Casimir inequalities for a spin-(½, ½, 3/2) Heisenberg strip with three sites, two squares and four pentagons per cell

Each cell n ∈ ℤ has spins aₙ, bₙ and cₙ of lengths ½, ½ and 3/2 (ħ = 1), and

H = Σₙ [aₙ·cₙ + aₙ·aₙ₊₁ + aₙ·bₙ₊₁ + 2 (bₙ·bₙ₊₁ + bₙ·cₙ₊₁) + cₙ·aₙ₊₂].

Bound the ground-state energy per cell, e, in exact rationals by adding angular momenta.

Bounds and percentage ranges are rounded outwards (lower ends down, upper ends up). The gap and percentages come from the printed bounds.

Averaged over n, let x = ⟨aₙ·cₙ⟩, y = ⟨aₙ·aₙ₊₁⟩, z = ⟨aₙ·bₙ₊₁⟩, u = ⟨bₙ·bₙ₊₁⟩, v = ⟨bₙ·cₙ₊₁⟩ and w = ⟨cₙ·aₙ₊₂⟩, so that e = x + y + z + 2u + 2v + w. A block here is two groups of spins, with one coupling inside each and one between them. The pairs in a group of total length A add up to [A(A + 1) − Σs(s + 1)]/2, and groups of lengths A ≥ B have a scalar product in [−B(A + 1), AB]. A block's lowest level is a linear inequality on the means, and a linear program combines these.

Single bonds give x ≥ −5/4, y ≥ −3/4, z ≥ −3/4, u ≥ −3/4, v ≥ −5/4 and w ≥ −5/4, so e ≥ −5/4 − 3/4 − 3/4 − 3/2 − 5/2 − 5/4 = −8.

Blocks of three spins:
- a₁·(c₁ + b₂) ≥ −½×(2 + 1), so x + z ≥ −3/2 (the last optimum had −2).
- a₃·(c₁ + a₂) ≥ −½×(2 + 1), so y + w ≥ −3/2 (was −2).
- b₁·(b₂ + c₂) ≥ −½×(2 + 1), so u + v ≥ −3/2 (was −2).
Then e = (x + z) + (y + w) + 2(u + v) ≥ −3/2 − 3/2 − 3 = −6. An optimal point is x = −1, y = −1/2, z = −1/2, u = −1/2, v = −1, w = −1.

Blocks of four spins:
- a₃·(c₁ + a₂ + c₃) ≥ −½×(7/2 + 1), so x + y + w ≥ −9/4 (was −5/2).
- b₂·(a₁ + b₁ + c₃) ≥ −½×(5/2 + 1), so z + u + v ≥ −7/4 (was −2).
Then e = (x + y + w) + (z + u + v) + (u + v) ≥ −9/4 − 7/4 − 3/2 = −11/2 = −5.5. An optimal point is x = −5/4, y = −1/4, z = −1/4, u = −1/4, v = −5/4, w = −3/4. Such blocks of five or six gain nothing in x, y, z, u, v and w alone.

Bring in the uncoupled p = ⟨aₙ·bₙ⟩, q = ⟨bₙ·cₙ⟩ and r = ⟨aₙ·cₙ₊₁⟩, which must cancel in the end:
- a₃·(c₁ + a₂ + c₃ + b₄) ≥ −½×(4 + 1), so x + y + z + w ≥ −5/2.
- a₃·(c₁ + c₃ + b₄) ≥ −½×(7/2 + 1), so x + z + w ≥ −9/4.
- With a₁ + c₁ of length 1 or 2, −4 b₁·(a₁ + c₁) + a₁·c₁ is at least −2 − 5/4 = −13/4 or −4 + 3/4 = −13/4, so x − 4p − 4q ≥ −13/4.
- a₃·(c₁ + a₂ + a₄ + b₄) ≥ −½×(3 + 1), so 2y + z + w ≥ −2.
- With a₁ + b₂ + c₂ of length ½, 3/2 or 5/2, 5 b₁·(a₁ + b₂ + c₂) + a₁·b₂ + a₁·c₂ + b₂·c₂ is at least −15/4 − 9/4 = −6, −25/4 − 3/4 = −7 or −35/4 + 7/4 = −7, so z + 5u + 5v + 5p + q + r ≥ −7.
- With a₁ + b₂ of length 0 or 1, −2 c₂·(a₁ + b₂) + 3 a₁·b₂ is at least 0 − 9/4 = −9/4 or −3 + 3/4 = −9/4, so 3z − 2q − 2r ≥ −9/4.
- With b₂ + c₂ of length 1 or 2, 4 b₁·(b₂ + c₂) + b₂·c₂ is at least −4 − 5/4 = −21/4 or −6 + 3/4 = −21/4, so 4u + 4v + q ≥ −21/4.
Then e = (3/5)(x + y + z + w) + (1/5)(x + y + w) + (1/10)(x + z + w) + (1/10)(x − 4p − 4q) + (1/10)(2y + z + w) + (2/25)(z + 5u + 5v + 5p + q + r) + (1/25)(3z − 2q − 2r) + (2/5)(4u + 4v + q) ≥ −3/2 − 9/20 − 9/40 − 13/40 − 1/5 − 14/25 − 9/100 − 21/10 = −109/20 = −5.45. An optimal point is x = −3/4, y = −1/4, z = −1/4, u = −9/40, v = −5/4, w = −5/4, p = −1/40, q = 13/20, r = 1/10.

All two-group blocks of up to six among nine consecutive spins (ordered a₁, b₁, c₁, a₂, …), with 24 unknowns, give e ≥ −5.1133 from 23 inequalities, a separate certificate that is not printed. The uncoupled p, q and r were picked with hindsight, by trying subsets of the means in this program's certificate.

From above, take products of blocks in which two groups at full length are coupled to their least total spin. The projection theorem gives the moments, and a bond between blocks has their product. Periods of 1, 2 and 3 cells were searched.
- Single spins, repeated every two cells: point a₁, b₂, c₂ up and b₁, c₁, a₂ down. Then x = −3/4, y = −1/4, z = 1/4, u = −1/4, v = −3/4 and w = −3/4, so e ≤ −7/2 = −3.5.
- Pairs, repeated every two cells: couple c₂ with b₁ to total spin 1, pointing up, so that ⟨b₁·c₂⟩ = −5/4, ⟨cᶻ₂⟩ = 5/4 and ⟨bᶻ₁⟩ = −1/4; likewise c₃ with b₂, pointing down; point a₁ up and a₂ down. Then x = −5/8, y = −1/4, z = 1/8, u = −1/16, v = −5/4 and w = −5/8, so e ≤ −4.
- Up to four spins: nothing lower was found.

Numerically, locally translation-invariant density matrices on 9 spins certify e ≥ −4.898 (2 s for the best cluster tried), and a matrix-product state of bond dimension 32 certifies e ≤ −4.728 (1 s). The gap between the rational bounds −5.1133 (from all two-group blocks) and −4 is 1.113, about 24% of |e| ≈ 4.728. By the numerical bounds, the rational lower bound's own error is 19 to 35% of that gap.

The matrix-product state has x = −0.889, y = −0.240, z = 0.088, u = −0.225, v = −1.159, w = −0.920, p = −0.125, q = 0.543 and r = 0.502 (uncertified). Its excess over −109/20 is the sum of each inequality's slack times its multiplier:

inequality | slack | multiplier | product
x + y + z + w ≥ −5/2 | 0.539 | 3/5 | 0.323
x + y + w ≥ −9/4 | 0.201 | 1/5 | 0.040
x + z + w ≥ −9/4 | 0.529 | 1/10 | 0.053
x − 4p − 4q ≥ −13/4 | 0.689 | 1/10 | 0.069
2y + z + w ≥ −2 | 0.688 | 1/10 | 0.069
z + 5u + 5v + 5p + q + r ≥ −7 | 0.588 | 2/25 | 0.047
3z − 2q − 2r ≥ −9/4 | 0.424 | 1/25 | 0.017
4u + 4v + q ≥ −21/4 | 0.257 | 2/5 | 0.103

These products, from the rounded means, add up to 0.721.